The dipole moment μ_z of quinazoline from density matrices under an energy cap

Quinazoline, C₈H₆N₂, has the SMILES c1ccc2ncncc2c1, whose order numbers its heavy atoms. It is held planar, with these (y, z) in Å: C1 (0.60, −2.14), C2 (−0.82, −2.10), C3 (−1.50, −0.90), C4 (−0.78, 0.32), N5 (−1.45, 1.51), C6 (−0.71, 2.60), N7 (0.65, 2.69), C8 (1.30, 1.54), C9 (0.65, 0.28), C10 (1.33, −0.97). Hydrogens lie on the outer bisectors, with C–H = 1.09 Å. Ĥ is the Coulomb Hamiltonian of 8 of its 10 valence π electrons (60 electrons in all are frozen) in 8 orbitals: π₂² π₃² π₄² π₅² of Hartree–Fock (RHF) in 6-31G, and the lowest 4 of the 5 virtual π combinations closest to the STO-3G space. Its rounded integrals define a finite-basis problem, not the continuum one. Energies are in mEh, with totals counted from E(RHF) = −415.163 Eh. The Fock levels are π₂ −494, π₃ −442 (28% on N5), π₄ −359, π₅ −327 (24% on C3), π₆ 127 (27% on C8), π₇ 174 (23% on C6), π₈ 255 and π₉ 333. Percentages are uncertified weights of orbitals on atoms and, below, of vectors in excitations i → a of the RHF determinant (only the largest are listed).

ψ is the lowest of 1764 ¹A′ states (in Cs), and A is the dipole moment μ_z, Σqz over all charges q, about the centre of nuclear charge (in D). Operators are projected on these states. Enclose ⟨A⟩ in ψ by semidefinite programs over the 1108 elements of the one- and two-electron density matrices, given the electron number N, the spin S and an upper bound U on the energy. Bounds are rounded outwards. Widths are taken from the printed bounds; other table entries, intermediate steps and diagnostics use unrounded values.

The one-electron matrix of A has the rounded eigenvalues −10.5, −9.2, −4.7, −2.8, 3.6, 5, 9.8, 11, and the frozen electrons add −9.8. Filling the unrounded ones from either end with 4 pairs gives A₋ = −65 ≤ A ≤ A₊ = 50. Shell by shell, RHF gives −9.783 (frozen electrons) + 2×1.931 (π₂) − 2×3.590 (π₃) + 2×2.126 (π₄) + 2×2.782 (π₅) ≈ −3.29. Every state has ⟨O†O⟩ ≥ 0 for O ~ aa (D), a†a† (Q) and a†a (G), and ⟨O†O + OO†⟩ ≥ 0 for aaa (T1). For O ~ a†a that keep its spin and spatial symmetry, the eigenstate ψ also obeys 28 Brillouin equations ⟨[Ĥ, O]⟩ = 0 (B) and, being the lowest, stability, ⟨[O†, [Ĥ, O]]⟩ ≥ 0 (St). So ⟨A⟩ lies between the extremes of A over all density matrices that pass these tests and have ⟨Ĥ⟩ ≤ U; no gap is needed. With U = −79.10, from full CI, verified dual solutions give these intervals, whose widths are in units of 0.0840, the distance from RHF's −3.2857 to the uncertified true −3.3697:
conditions | largest block | seconds | energy ≥ | ⟨A⟩ | width
D and occupations ≤ 2 | 36 | 1.2 | −1845 | [−48, 40] | 1000
DQ | 36 | 1.4 | −625 | [−20, 8] | 330
DQG | 64 | 3.2 | −96 | [−7.2, −0.1] | 85
DQG + B | 64 | 3.0 | −96 | [−5.1, −2.2] | 35
DQG + T1 | 168 | 9.3 | −84.9 | [−5.5, −1.4] | 49
DQG + T1 + B | 168 | 9.8 | −84.9 | [−4.2, −2.7] | 18

B removes 59% of the DQG width. It cannot raise the energy bound, since the relaxed set is closed under orbital rotations. T1 takes the distance from that bound to U from 16.9 to 5.8, for which a square-root law predicts a width of 7.1×√(5.8/16.9) ≈ 4.2; it is 4.1. Keeping occupations between 0 and 2, DQG + B gives [−6.0, −1.7] without D, [−5.8, −1.8] without Q and [−18, 5] without G.

On states of this N and S, with the squares O†O sorted by O's spin, the DQG certificates read, with rounded multipliers, A + 7.2 ⪰ 0.108(U − Ĥ) + squares, whose mean in ψ includes 49% from singlet G, 22% from triplet G and 13% from singlet D; and −0.1 − A ⪰ 0.104(U − Ĥ) + squares, whose mean in ψ includes 51% from singlet G, 18% from triplet G and 13% from singlet Q. DQG's extreme one-electron density matrices (uncertified) differ most in:
element | of A | at the minimum | in ψ | at the maximum
π₄–π₆ | 4.8 | −0.180 | 0.002 | 0.160
π₅–π₇ | 4.6 | −0.166 | −0.002 | 0.138
π₃–π₇ | 1 | 0.004 | 0.004 | 0.040
π₅–π₆ | 0.5 | −0.034 | −0.030 | 0.002
The minimum has |⟨[Ĥ, O]⟩| = 170 for the rotation of π₄ into π₆, and a violated doublet T1 condition, led by a(π₅) a(π₅) a(π₉). The maximum has |⟨[Ĥ, O]⟩| = 160 for the rotation of π₄ into π₆, and a violated doublet T1 condition, led by a(π₅) a(π₅) a(π₉).

Looser caps give these intervals, beside the extremes over genuine states under the same cap:
cap U | all ¹A′ states (uncertified) | DQG | DQG + B | DQG + B + St
none | – | [−65, 50] | [−63, 48] | [−32, 19]
0 (RHF) | [−11, 4] | [−13, 5] | [−8.2, 0.2] | [−8.2, 0.2]
−73.0 (CISD) | [−5.4, −1.3] | [−7.8, 0.5] | [−5.4, −2.0] | [−5.4, −2.0]
−79.10 (full CI) | [−3.45, −3.29] | [−7.2, −0.1] | [−5.1, −2.2] | [−5.1, −2.2]

Under the RHF and CISD caps, DQG + B gives a narrower interval than perfect knowledge of which density matrices belong to states would. With no cap, B and St leave 44% of DQG's interval, and B alone 97%. Every interval contains the RHF value, −3.29, so the direction of the correlation shift is not decided. ⟨A⟩ is negative, as DQG is the first to prove.